A quantum dot of 14 unit cubes in three layers

Layer 1:
· A ·
B C ·
D E ·

Layer 2:
· · ·
F G H
I J ·

Layer 3:
· · ·
K L ·
M N ·

Layers are stacked along z, with x to the right and y up the page. Bound the lowest eigenvalue λ of the continuum −∇² in the union of A to N, with ψ = 0 on its surface. Is the seven-point finite-difference eigenvalue a bound here?

Bounds are rounded outwards (lower ones down, upper ones up). Gaps come from the printed bounds.

Enlarging the dot lowers λ, so the enclosing 3×3×3 box gives λ ≥ π²(1/9 + 1/9 + 1/9) ≥ 3.289. The ball of the same volume 14, with a radius just under 1.4952, lies lower too (Faber–Krahn), so λ ≥ π²/1.4952² ≥ 4.414. Along a wall-to-wall chord of length ℓ, the kinetic energy is at least π²/ℓ² per unit probability. Summed over the axis-parallel chords through a point, 1/ℓ² is 1/9 + 1/9 + 1/4 = 17/36 in C, E, F and G; 1/9 + 1/4 + 1/4 = 11/18 in B, D, I, J, K, L, M and N; 1/9 + 1 + 1 = 19/9 in A and H. So λ ≥ 17π²/36 ≥ 4.660.

A plane section, which costs at least its own lowest level (certified separately), can replace two of the chords. Each cube then pays for its section and for the chord normal to it.

normal | sections and their lower bounds | a cheapest cube | λ ≥
x | ACEGJLN 3.47; BDFIKM 3.56; H 19.73 | G: 3.47 + π²/9 | 4.56
y | BCFGHKL 3.26; DEIJMN 3.56; A 19.73 | C: 3.26 + π²/9 | 4.35
z | ABCDE, FGHIJ 4.69; KLMN 4.93 | B: 4.69 + π²/9 | 5.78

The inscribed 2×2×3 box BCDEFGIJKLMN gives λ ≤ 11π²/18 ≤ 6.032. A better trial state mixes the normalized ground states of three boxes, each extended by zero: u₁ on BCDEFGIJKLMN (2×2×3, level 6.032), u₂ on ACE (1×3×1, level 20.84) and u₃ on FGH (3×1×1, level 20.84). Where they overlap, (∫uᵢuⱼ, ∫∇uᵢ·∇uⱼ) is (0.174, 0.812) for u₁u₂; (0.348, 1.63) for u₁u₃. These are rounded to the safe side, and ψ = 50u₁ + u₂ + 2u₃ has ∫ψ² ≥ 2592 and ∫|∇ψ|² ≤ 15591.4, so λ ≤ 6.016.

Hersch's method gives each shared face its own number p, and adds p∫ψ² over that face to the energy on one side and −p∫ψ² on the other, which changes nothing in total. Each cube then separates into intervals with these Robin coefficients at their ends (∞ at walls), and λ is at least the lowest cube's level. The table gives each interval's two coefficients and its ground state, with rounded constants and coordinates measured within the cube, and adds up the exact levels, each rounded down.

cube | x ends: ground state | y | z | level ≥
A | (∞, ∞): sin(πx) | (−3.73, ∞): sinh(3.73(1−y)) | (∞, ∞): sin(πz) | 9.869 − 13.881 + 9.869 = 5.857
B | (∞, −0.29): sin(1.36x) | (0.09, ∞): sin(1.63(1−y)) | (∞, −0.51): sin(1.15z) | 1.851 + 2.644 + 1.333 = 5.828
C | (0.29, ∞): sin(1.74(1−x)) | (0.08, 3.73): sin(1.30(1−y) + 0.33) | (∞, −0.59): sin(1.06z) | 3.014 + 1.683 + 1.133 = 5.830
D | (∞, −0.04): sin(1.54x) | (∞, −0.09): sin(1.51y) | (∞, −0.58): sin(1.08z) | 2.386 + 2.284 + 1.159 = 5.829
E | (0.04, ∞): sin(1.60(1−x)) | (∞, −0.08): sin(1.52y) | (∞, −0.65): sin(0.990z) | 2.546 + 2.304 + 0.979 = 5.829
F | (∞, −0.06): sin(1.53x) | (0, ∞): cos(πy/2) | (0.51, 0.6): cos(1.01z − 0.47) | 2.345 + 2.467 + 1.013 = 5.825
G | (0.06, 3.73): sin(1.29(1−x) + 0.33) | (0.24, ∞): sin(1.71(1−y)) | (0.59, 0.81): cos(1.11z − 0.49) | 1.652 + 2.924 + 1.243 = 5.819
H | (−3.73, ∞): sinh(3.73(1−x)) | (∞, ∞): sin(πy) | (∞, ∞): sin(πz) | −13.881 + 9.869 + 9.869 = 5.857
I | (∞, −0.1): sin(1.50x) | (∞, 0): sin(πy/2) | (0.58, 0.62): cos(1.04z − 0.51) | 2.263 + 2.467 + 1.088 = 5.818
J | (0.1, ∞): sin(1.63(1−x)) | (∞, −0.24): sin(1.40y) | (0.65, 0.68): cos(1.09z − 0.54) | 2.663 + 1.963 + 1.194 = 5.820
K | (∞, −0.11): sin(1.50x) | (0.01, ∞): sin(1.58(1−y)) | (−0.6, ∞): sin(1.05(1−z)) | 2.242 + 2.487 + 1.108 = 5.837
L | (0.11, ∞): sin(1.64(1−x)) | (0.07, ∞): sin(1.61(1−y)) | (−0.81, ∞): sin(0.741(1−z)) | 2.682 + 2.605 + 0.548 = 5.835
M | (∞, −0.07): sin(1.52x) | (∞, −0.01): sin(1.56y) | (−0.62, ∞): sin(1.03(1−z)) | 2.325 + 2.447 + 1.057 = 5.829
N | (0.07, ∞): sin(1.61(1−x)) | (∞, −0.07): sin(1.52y) | (−0.68, ∞): sin(0.949(1−z)) | 2.605 + 2.325 + 0.900 = 5.830

Hence λ ≥ 5.818, set by I, which beats the planes' 5.78. Subdividing tightens this. Each row below uses the optimal p on its grid for the lower bound, and Rayleigh–Ritz with piecewise triquadratic functions for the upper one. Graded parts grow as 1:3:5 from both ends.

parts per side | numbers p | functions | lower | upper | gap/upper | time
1 | 22 | 49 | 5.826 | 5.988 | 2.7% | 10 ms
2 equal | 256 | 611 | 5.858 | 5.937 | 1.3% | 0.2 s
4 equal | 2368 | 5959 | 5.889 | 5.927 | 0.64% | 0.7 s
4 graded | 2368 | 5959 | 5.900 | 5.925 | 0.42% | 0.7 s
6 graded | 8352 | 21419 | 5.910 | 5.923 | 0.22% | 6.5 s

On a box, the seven-point Laplacian always underestimates λ. On this region it gives, in floating point:

spacing | inner points | eigenvalue | verdict
1/2 | 49 | 5.733 | too low
1/3 | 224 | 5.858 | too low
1/4 | 611 | 5.896 | too low
1/6 | 2357 | 5.918 | inside the enclosure
1/8 | 5959 | 5.923 | inside the enclosure

So it is not an upper bound, and these grids don't refute it as a lower one.